The mixture A₄B₂C in a three-dimensional trap, with Gaussian forces

Four bosons A of mass 6, two bosons B of mass 4 and one particle C of mass 3 move in ℝ³, each with p²/2m + ½mx² (ħ = ω = 1). A pair at distance r has V = −0.2 exp(−r²) for AA, V = −0.2 exp(−r²) for AB, V = −0.2 exp(−r²) for AC, V = −0.2 exp(−r²) for BB and V = 0.8 exp(−r²) for BC. E is the ground-state energy.

Bounds, including those on the pairs' levels, are rounded outwards (lower ones down, upper ones up). The gap and percentages come from the printed numbers.

The total mass is 24 + 8 + 3 = 35. Post's identity makes H − 3/2 a sum of pair terms ½wp² + ½kr² + V, with k = mm′/35 and w = (m + m′)²/(35mm′). Bazley's projection certifies their levels.
pair | number | k | w | √(wk) | first order | level ≥
AA | 6 | 36/35 | 4/35 | 0.34286 | 0.5143 − 0.1299 | 0.3820
AB | 8 | 24/35 | 5/42 | 0.2857 | 0.4286 − 0.1186 | 0.3067
AC | 4 | 18/35 | 9/70 | 0.2571 | 0.3857 − 0.1089 | 0.2729
BB | 1 | 16/35 | 4/35 | 0.2286 | 0.3429 − 0.1089 | 0.2295
BC | 2 | 12/35 | 7/60 | 0.2000 | 0.3000 + 0.4015 | 0.6037
So E ≥ 1.5 + 6 × 0.3820 + 8 × 0.3067 + 4 × 0.2729 + 0.2295 + 2 × 0.6037 = 8.7741.

The internal kinetic energy of A₄ and B₂ can be reshared, since any normalized mix of pᵢ − P/N, pⱼ − P′/N′ and two species' relative momentum is conjugate to r, with P and P′ their total momenta. A share s from N bosons of total mass M gives like pairs w = 4s/M, and n unlike pairs √w = Σ√(s(N − 1)²/Mn) + √((M + M′)²/35MM′n). A gives 0.672 (was 24/35) to AA, 0.236 (was 8/35) to AB and 0.092 (was 3/35) to AC; B gives 0.721 (was 24/35) to AB, 0.255 (was 8/35) to BB and 0.024 (was 3/35) to BC (0.43 s to optimize).
pair | w, rounded down | √(wk) | first order | level ≥
AA | 0.672 × 1/6 ≥ 0.11200 | 0.3394 | 0.5091 − 0.1304 | 0.3764
AB | [√(0.236 × 3/64) + √(0.721 × 1/64) + √(2/105)]² ≥ 0.12203 | 0.28927 | 0.4339 − 0.1180 | 0.3127
AC | [√(0.092 × 3/32) + √(81/1120)]² ≥ 0.13089 | 0.25945 | 0.3892 − 0.1084 | 0.2768
BB | 0.255 × 1/2 ≥ 0.12750 | 0.2414 | 0.3621 − 0.1059 | 0.2519
BC | [√(0.024 × 1/16) + √(121/1680)]² ≥ 0.094311 | 0.1798 | 0.2697 + 0.4250 | 0.5859
Now E ≥ 1.5 + 6 × 0.3764 + 8 × 0.3127 + 4 × 0.2768 + 0.2519 + 2 × 0.5859 = 8.7909.

From above take exp(−½Σar²), with a = 1.1 for AA, 0.77 for AB, 0.58 for AC, 0.54 for BB and 0.11 for BC. A pair has ⟨r²⟩ = (3/2)R and ⟨exp(−r²)⟩ = (1 + R)^(−3/2), where R is its resistance in a network of conductances a. Modes within A have stiffness 4 × 1.1 + 2 × 0.77 + 1 × 0.58 = 6.52 and within B have stiffness 4 × 0.77 + 2 × 0.54 + 1 × 0.11 = 4.27. Energies are rounded up.
pair | R | (3/4)a(1/m + 1/m′) | (3/4)kR | ⟨V⟩ | all such pairs
AA | 2/6.52 ≈ 0.30675 | 0.27500 | 0.23664 | −0.13388 | 2.26656
AB | (3/4)/6.52 + (1/2)/4.27 + 1/6.36094 ≈ 0.389336 | 0.24063 | 0.20023 | −0.12212 | 2.54992
AC | (3/4)/6.52 + 1/2.5324 ≈ 0.5099 | 0.21750 | 0.19668 | −0.10779 | 1.22556
BB | 2/4.27 ≈ 0.46838 | 0.20250 | 0.16059 | −0.11240 | 0.25069
BC | (1/2)/4.27 + 1/1.9053 ≈ 0.64195 | 0.04813 | 0.16508 | 0.38024 | 1.18690
With the centre of mass, E ≤ 8.9797.

So 8.7909 ≤ E ≤ 8.9797. The gap 0.1888 is 6.1% of the trial state's Σ|⟨V⟩| = 3.08, and resharing closed 8% of Post's. Gaussians of the unrounded widths overshoot the reshared levels by totals of 0.0012 for AA, 0.0039 for AB, 0.0184 for AC, 0.0005 for BB and 0.1392 for BC, leaving 0.0256 for the trial state's extra kinetic energy and rounding. Attraction wins, as E is below the free 10.5.

Changing only AB gives:
V for AB | A's share to AB | Post | reshared | upper
0.2 exp(−r²) | 0.158 | 10.669 | 10.706 | 10.869
−0.1 exp(−r²) | 0.216 | 9.267 | 9.283 | 9.465
−0.4 exp(−r²) | 0.274 | 7.752 | 7.781 | 7.986